Is there a gap in a qubit chain with the move 0010 ↔ 1000?

Each site of an infinite chain has the states |0⟩, |1⟩, and H = Σhᵢ, where hᵢ acts on 4 consecutive sites as P₁ + (1/2)P₂, with orthogonal projectors on
P₁: 2|0010⟩ − 3|1000⟩
P₂: the span of |0000⟩, |0001⟩, |1010⟩
Bound Δ, the infimum of the positive spectrum over all finite defects and domain walls between zero-energy states.

All bounds are rounded outwards (lower ones down, upper ones up). The percentage width comes from the printed bounds.

The moves conserve the count N(1). Up to period 3, the repeating patterns on which no term acts are 1 and 011.

Upper bounds. H maps a finite defect in such patterns only to other shapes and positions of it, and any positive level among these is at least Δ. A search of thousands of defects for low levels gave these examples:
- …111 010 111… cannot move. On it H = 1/2.
- …111 0000 111… and …111 00100 111… form a closed class, which stays in place. On it 13H = [[22,−6], [−6,4]]. Here the lowest level is (13 − 3√13)/13 ≤ 0.1680.
- …111 000 111… and …111 0010 111… form a closed class, which stays in place. On it 26H = [[31,−12], [−12,8]]. Here the lowest level is (39 − √1105)/52 ≤ 0.110740.

On 5 sites, h₁+h₂ splits the strings on which it acts into connected classes:
00000 (and 1 more with this spectrum): 1
00010 01000: [[21,−12], [−12,18]]/26, characteristic polynomial 26x² − 39x + 9, eigenvalues (39 − 3√65)/52, (39 + 3√65)/52
00011 (and 4 more with this spectrum): 1/2
00100 10000 (and 1 more with this spectrum): [[8,−12], [−12,31]]/26, characteristic polynomial 26x² − 39x + 4, eigenvalues (39 − √1105)/52, (39 + √1105)/52
10010 11000: [[4,−6], [−6,9]]/13, eigenvalues 0, 1

On 7 sites, h₁+h₂+h₃+h₄ has these lowest classes:
0001011 0100011: [[21,−12], [−12,31]]/26, eigenvalues 1/2, 3/2
0001100 (and 18 more with this spectrum): 1/2
0010010 0011000 1000010 1001000 1100000: [[8,−6,−6,0,0], [−6,9,0,0,0], [−6,0,26,−6,0], [0,0,−6,13,−6], [0,0,0,−6,22]]/13, eigenvalues 0.114, 0.645, 1.06, 1.84, …
0010011 1000011 (and 1 more with this spectrum): [[4,−6], [−6,22]]/13, characteristic polynomial 13x² − 26x + 4, eigenvalues (13 − 3√13)/13, (13 + 3√13)/13
0010100 1000100 1010000 (and 1 more with this spectrum): [[21,−12,0], [−12,39,−12], [0,−12,44]]/26, characteristic polynomial 676x³ − 2704x² + 3171x − 1026, eigenvalues 0.535, 1.33, 2.14
0010110 1000110 (and 6 more with this spectrum): [[8,−12], [−12,31]]/26, characteristic polynomial 26x² − 39x + 4, eigenvalues (39 − √1105)/52, (39 + √1105)/52
1001010 1100010 1101000: [[21,−12,0], [−12,39,−12], [0,−12,31]]/26, eigenvalues 1/2, 27/26, 51/26
1010010 1011000: [[21,−12], [−12,18]]/26, characteristic polynomial 26x² − 39x + 9, eigenvalues (39 − 3√65)/52, (39 + 3√65)/52

Lower bounds. Let εₘ be the least nonzero level of m consecutive terms with open ends. Terms more than 3 apart commute, so their products are ≥ 0, and ‖h‖ ≤ 1. Squaring the block and adding its translates, as Knabe did, then gives Δ ≥ (mεₘ − 3²)/(m − 3), which no length below makes positive. More flexibly, a semidefinite program makes Σᵢⱼhᵢhⱼ/(m − |i − j|) − γΣhᵢ/m + Y⊗1 − 1⊗Y ≥ 0 on the block, where Y acts on the excited states of m − 1 terms, within each class of strings that they connect. Over all translates Y cancels and only distant products are missing, so H² ≥ γH and Δ ≥ γ.
m | largest matrix | εₘ ≥ | in the class of | unknowns in Y | γ | seconds
4 | 5 | 0.1107 | 0010110 | 46 | fails (≈ −0.22) | 0.07
5 | 6 | 0.1107 | 00101100 | 123 | 0.110739 | 0.6
6 | 9 | 0.1107 | 001011001 | – | not run | 0.08
7 | 14 | 0.1107 | 0010110010 | – | not run | 0.2
8 | 19 | 0.1107 | 00101100110 | – | not run | 0.3
9 | 28 | 0.1107 | 001011001100 | – | not run | 0.5

What mattered at m = 5. Each version of that inequality is limited by a worst block state (uncertified), whose products at distance 0, 1, … add up to about the best γ, in units of its energy. With Y = 0 it has ≈0, 57, 10, 10, 23% of its energy on successive terms, whereas Y forces equal shares.
version | % of its energy in the leading parts of h | products by distance | γ
Y = 0 | P₁: 80, P₂: 20 | 0.901, −0.135, −0.354, −0.945, ≈0 | none
no products beyond distance 3 | P₂: 70, P₁: 30 | 0.652, −0.542, ≈0, ≈0 | 0.110739
full | P₂: 70, P₁: 30 | 0.652, −0.542, ≈0, ≈0, ≈0 | 0.110739

So 0.110739 ≤ Δ ≤ 0.110740, a width of under 0.001% of the upper bound.